Moments of a positive wave function for a sextic potential in three dimensions

(a) A particle in three dimensions has H = −∇² + V with V = r⁶/4 + r⁴/2 − 4r² (ħ²/2m = 1). E₀ is its lowest energy with angular momentum ℓ = 1. Enclose E₀ by the method of Handy and Bessis, with no trial state.
(b) As in (a), with ℓ = 2.
(c) As in (a), with ℓ = 3.

Bounds are rounded outwards (lower ones down, upper ones up). Gaps and percentages come from the rounded numbers as printed.

(a) Writing ψ = rYf(r), with Y a spherical harmonic, makes f a radial function in 5 dimensions, with ∇²f = f″ + 4f′/r and weight r⁴.

The lowest eigenfunction f is positive, so μₙ = (r²ⁿ e^(−r⁴/8 − r²/4), f) are moments of a positive measure; set μ₀ = 1. Moving H onto the test function gives Eμₙ = (H(r²ⁿ e^(−r⁴/8 − r²/4)), f), which fixes each next moment.

Eμ₀ = 5μ₀/2 − 3μ₁/4 gives μ₁ = (10 − 4E)/3. Now μ₁ ≥ 0, that is E ≤ 2.5.

Eμ₁ = −10μ₀ + 9μ₁/2 + 5μ₂/4 gives μ₂ = (−16E² + 112E − 60)/15. By Cauchy–Schwarz, μ₀μ₂ − μ₁² ≥ 0, that is −16E² + 92E − 85 ≥ 0. Its real zeros are near 1.15653 and 4.59. It is negative for E ≤ 1.156, so E₀ > 1.156.

Eμ₂ = −28μ₁ + 13μ₂/2 + 13μ₃/4 gives μ₃ = (−64E³ + 864E² − 5392E + 7160)/195. By Cauchy–Schwarz, μ₁μ₃ − μ₂² ≥ 0, that is −64E⁴ + 816E³ − 1156E² − 7440E + 9725 ≥ 0. Its real zeros are near −2.79, 1.25804, 4.38 and 9.89. It is negative on [1.259, 2.5], so E₀ < 1.259.

Eμ₃ = −54μ₂ + 17μ₃/2 + 21μ₄/4 gives μ₄ = (−256E⁴ + 5632E³ − 95872E² + 526464E − 411920)/4095. By Cauchy–Schwarz, μ₂μ₄ − μ₃² ≥ 0, that is −256E⁶ + 6080E⁵ − 14288E⁴ − 301376E³ + 442360E² + 4774100E − 5900625 ≥ 0. Its real zeros are near 1.21578, 4.56, 10.3 and 16.9. It is negative on [1.156, 1.215], so E₀ > 1.215.

So 1.215 ≤ E₀ ≤ 1.259, a gap of 0.82% of the height above the bottom of the well (5.36). Numerically (uncertified) E₀ ≈ 1.2298. On the same scale the lower bounds 1.156 and 1.215 miss it by 1.4% and 0.28%, and the upper bounds 2.500 and 1.259 by 24% and 0.54%.

(b) Writing ψ = r²Yf(r), with Y a spherical harmonic, makes f a radial function in 7 dimensions, with ∇²f = f″ + 6f′/r and weight r⁶.

Eμ₀ = 7μ₀/2 + μ₁/4 gives μ₁ = 4E − 14. Now μ₁ ≥ 0, that is E ≥ 3.5.

Eμ₁ = −14μ₀ + 11μ₁/2 + 9μ₂/4 gives μ₂ = (16E² − 144E + 364)/9. By Cauchy–Schwarz, μ₀μ₂ − μ₁² ≥ 0, that is −16E² + 108E − 175 ≥ 0. Its real zeros are near 2.70 and 4.04815. It is negative for E ≥ 4.049, so E₀ < 4.049.

Eμ₂ = −36μ₁ + 15μ₂/2 + 17μ₃/4 gives μ₃ = (64E³ − 1056E² + 10960E − 29064)/153. By Cauchy–Schwarz, μ₁μ₃ − μ₂² ≥ 0, that is −64E⁴ + 1008E³ − 716E² − 20160E + 44051 ≥ 0. Its real zeros are near −4.53, 2.83, 3.98626 and 13.5. It is negative on [3.5, 3.986], so E₀ > 3.986.

So 3.986 ≤ E₀ ≤ 4.049, a gap of 0.77% of the height above the bottom of the well (8.14). Numerically (uncertified) E₀ ≈ 4.0088. On the same scale the lower bounds 3.500 and 3.986 miss it by 6.3% and 0.28%, and the upper by 0.49%.

(c) Writing ψ = r³Yf(r), with Y a spherical harmonic, makes f a radial function in 9 dimensions, with ∇²f = f″ + 8f′/r and weight r⁸.

Eμ₀ = 9μ₀/2 + 5μ₁/4 gives μ₁ = (4E − 18)/5. Now μ₁ ≥ 0, that is E ≥ 4.5.

Eμ₁ = −18μ₀ + 13μ₁/2 + 13μ₂/4 gives μ₂ = (16E² − 176E + 828)/65. By Cauchy–Schwarz, μ₀μ₂ − μ₁² ≥ 0, that is −16E² + 124E − 9 ≥ 0. Its real zeros are near 0.0733 and 7.6767. It is negative for E ≥ 7.68, so E₀ < 7.68.

Eμ₂ = −44μ₁ + 17μ₂/2 + 21μ₃/4 gives μ₃ = (64E³ − 1248E² + 18448E − 69336)/1365. By Cauchy–Schwarz, μ₁μ₃ − μ₂² ≥ 0, that is −64E⁴ + 1200E³ + 1388E² − 56304E + 57105 ≥ 0. Its real zeros are near −6.74, 1.07, 7.2078 and 17.2. It is negative on [4.5, 7.2], so E₀ > 7.2.

So 7.20 ≤ E₀ ≤ 7.68, a gap of 4.2% of the height above the bottom of the well (11.5). Numerically (uncertified) E₀ ≈ 7.417. On the same scale the lower bounds 4.50 and 7.20 miss it by 25% and 1.9%, and the upper by 2.3%.